Six-state clock model on the close-packed bilayer, with J₁, J₁′, J₂ and J₃

The infinite close-packed bilayer consists of the integer points (x, y, z) with z = 0 or 1 and x − y ≡ z mod 3, with metric R² = x² + xy + y² + 2z². Each site has an angle φ that is a multiple of 60°, and H = Σ 2J cos(φᵢ − φⱼ), counting each pair once, with couplings labelled by symmetry class.

class | R² | example | pairs per site
1 | 3 | (0,0,0) to (1,1,0), Δz = 0 | 3
1′ | 3 | (0,0,0) to (1,0,1), Δz = ±1 | 3/2
2 | 6 | (0,0,0) to (0,2,1) | 3/2
3 | 9 | (0,0,0) to (3,0,0), Δz = 0 | 3

Bound the ground-state energy per site, E₀, for (J₁, J₁′, J₂, J₃) = (2, 1, −1, 2) and (3, 3, −2, −1).

With spatial averages C = ⟨2cos(φᵢ − φⱼ)⟩, the energy per site is E = 3J₁C₁ + (3/2)J₁′C₁′ + (3/2)J₂C₂ + 3J₃C₃. An inequality that holds in every state of a small cluster can be averaged over all the cluster's symmetry images. That makes it a linear constraint on these moments in any configuration, periodic or not. Below, a, b, c, … are the values on a cluster's sites, in order, and brackets give the classes of their pairs. Each step adds a constraint that the last optimum violates, and minimizes E again. The steps were picked from a wider search, with the final certificate known.

For (2, 1, −1, 2), E = 6C₁ + (3/2)C₁′ − (3/2)C₂ + 6C₃. Term by term, E ≥ −30 at the moments (C₁, C₁′, C₂, C₃) = (−2, −2, 2, −2).
On the equilateral triangle a (0,0,0), b (3,0,0), c (0,3,0) [all pairs in class 3], with [ab] for 2cos(a − b), [ab] + [ac] + [bc] ≥ −3 in all 6³ states, so L₁ = 1 + C₃ ≥ 0. It was −1 at the last optimum; now linear programming gives E ≥ −24 at (−2, −2, 2, −1).
On the equilateral triangle a (0,0,0), b (1,1,0), c (−1,2,0) [all pairs in class 1], [ab] + [ac] + [bc] ≥ −3 in all 6³ states, so L₂ = 1 + C₁ ≥ 0. It was −1; now E ≥ −18 at (−1, −2, 2, −1).
On (0,0,0), (1,1,0), (1,0,1) [ab in class 1; ac, bc in 1′], 2[ab] + 3[ac] + 3[bc] ≥ −8 in all 6³ states, so L₃ = 4 + C₁ + 3C₁′ ≥ 0. It was −3; now E ≥ −33/2 at (−1, −1, 2, −1).
On the centred triangle a (0,0,0), b (3,0,0), c (1,1,0), d (0,3,0) [ac, bc, cd in 1; ab, ad, bd in 3], 2[ab] + [ac] + 2[ad] + [bc] + 2[bd] + [cd] ≥ −6 in all 6⁴ states, so L₄ = 2 + C₁ + 2C₃ ≥ 0. It was −1; now E ≥ −27/2 at (−1, −1, 2, −1/2).
On the rhombus a (2,−1,0), b (0,0,0), c (3,0,0), d (1,1,0) [ab, ac, ad, bd, cd in 1; bc in 3], [ab] + 2[ac] + 2[ad] + [bc] + [bd] + 2[cd] ≥ −6 in all 6⁴ states, so L₅ = 6 + 8C₁ + C₃ ≥ 0. It was −5/2; now E ≥ −38/3 at (−2/3, −10/9, 2, −2/3).
On the regular tetrahedron a (2,−1,0), b (0,0,0), c (1,1,0), d (1,0,1) [ab, ac, bc in 1; ad, bd, cd in 1′], 2[ab] + 2[ac] + 3[ad] + 2[bc] + 3[bd] + 3[cd] ≥ −10 in all 6⁴ states, so L₆ = 10 + 6C₁ + 9C₁′ ≥ 0. It was −4; now E ≥ −12 at (−2/3, −2/3, 2, −2/3).
The certificate is E + 12 = (43/15)L₄ + (4/15)L₅ + (1/6)L₆ + (3/2)(2 − C₂), in which no term is negative. From above, a search of periodic cells suggests φ = 300° where x + y ≡ 0 mod 2; otherwise φ = 120° (4-site cell). Per cell 2cos(φᵢ − φⱼ) sums to −8 over 12, −4 over 6, 12 over 6 and −8 over 12 pairs, which matches the optimum, so E₀ = −12.
Relative to the ordering energy (a uniformly random configuration’s energy minus this one’s), 12, the gap went 150%, 100%, 50%, 38%, 13%, 5.6%, 0, and dropping one constraint reopens it to 15% (L₄), 5.6% (L₅) or 5.6% (L₆). For general couplings the multipliers are (J₁′ + 24J₃ − 3J₁)/15 on L₄, (6J₁ − 2J₁′ − 3J₃)/15 on L₅, J₁′/6 on L₆ and −3J₂/2 on (2 − C₂). Varying J₃ alone, the proof holds for 5/24 ≤ J₃ ≤ 10/3.

For (3, 3, −2, −1), E = 9C₁ + (9/2)C₁′ − 3C₂ − 3C₃. With L₁ to L₆, E ≥ −23 at (−1, −4/9, 2, 2).
On (0,0,0), (3,0,0), (1,0,1) [ac in 1′; bc in 2; ab in 3], −2[ab] + [ac] − [bc] ≥ −4 in all 6³ states, so L₇ = 4 + C₁′ − C₂ − 2C₃ ≥ 0. It was −22/9; now E ≥ −419/23 at (−58/69, −38/69, 2, 50/69).
On the sites of L₇, −[ab] + [ac] − 2[bc] ≥ −4 in all 6³ states, so L₈ = 4 + C₁′ − 2C₂ − C₃ ≥ 0. It was −88/69; now E ≥ −607/35 at (−94/105, −18/35, 122/105, 122/105).
On a (1,−2,0), b (2,−1,0), c (0,0,0), d (3,0,0), e (1,1,0), f (−1,2,0), g (1,0,1), add these lines, whose means follow the arrows:
  2([bc] + [be] + [ce]) + [ab] + [ac] + [bd] + [cf] + [de] + [ef] → 12C₁
  2([bg] + [cg] + [eg]) → 6C₁′
  −([ag] + [dg] + [fg]) → −3C₂
  −([ae] + [bf] + [cd]) → −3C₃
Over 6⁷ states the least sum is −18, so L₉ = 6 + 4C₁ + 2C₁′ − C₂ − C₃ ≥ 0. It was −14/15; now E ≥ −219/14 at (−13/14, 2/7, 10/7, 10/7).
On the regular octahedron a (0,0,0), b (1,1,0), c (−1,2,0), d (1,0,1), e (−1,1,1), f (0,2,1), add:
  [ab] + [ac] + [bc] + [de] + [df] + [ef] → 6C₁
  −([ad] + [ae] + [bd] + [bf] + [ce] + [cf]) → −6C₁′
  −([af] + [be] + [cd]) → −3C₂
Over 6⁶ states the least sum is −6, so L₁₀ = 2 + 2C₁ − 2C₁′ − C₂ ≥ 0. It was −13/7; now E ≥ −46/3 at (−13/18, −1/3, 11/9, 11/9).
On a (0,−3,0), b (0,0,0), c (3,0,0), d (−3,3,0), e (0,−1,1), f (1,0,1), g (−1,1,1), add:
  5([ef] + [eg] + [fg]) → 15C₁
  7([be] + [bf] + [bg]) → 21C₁′
  −3([ae] + [cf] + [dg]) → −9C₂
  −3([ab] + [bc] + [bd]) → −9C₃
Over 6⁷ states the least sum is −39, so L₁₁ = 13 + 5C₁ + 7C₁′ − 3C₂ − 3C₃ ≥ 0. It was −5/18; now E ≥ −627/41 at (−31/41, −12/41, 44/41, 54/41).
The certificate is E + 627/41 = (27/82)L₇ + (78/41)L₉ + (27/82)L₁₀ + (6/41)L₁₁. Take φ = 300° where 3x + z ≡ 0 mod 9; φ = 240° for 7; φ = 180° for 6; φ = 120° for 1; φ = 60° for 3; otherwise φ = 0° (6-site cell). Per cell 2cos(φᵢ − φⱼ) sums to −18 over 18, 0 over 9, 0 over 9 and 36 over 18 pairs, and the moments are (−1, 0, 0, 2), so −627/41 ≤ E₀ ≤ −15. The gap, (6/41)·2 = 12/41, comes from L₁₁ = 2. The search did not close it.
Relative to the ordering energy, 15, the gap went 53%, 21%, 16%, 4.3%, 2.2%, 2.0%, and dropping one constraint widens it to 4.0% (L₇), 7.8% (L₉), 4.3% (L₁₀) or 2.2% (L₁₁). The simpler choice of φ = 300° where x + y ≡ 0 mod 2; otherwise φ = 120° (4-site cell) has moments (−2/3, −2/3, 2, −2/3), so the certificate's nonzero terms are L₇ = 8/3, L₉ = 2/3 and L₁₁ = 1, and it lies (27/82)·(8/3) + (78/41)·(2/3) + (6/41)·1 = 94/41 above the lower bound.

The searches whose results were kept took 0.3 s.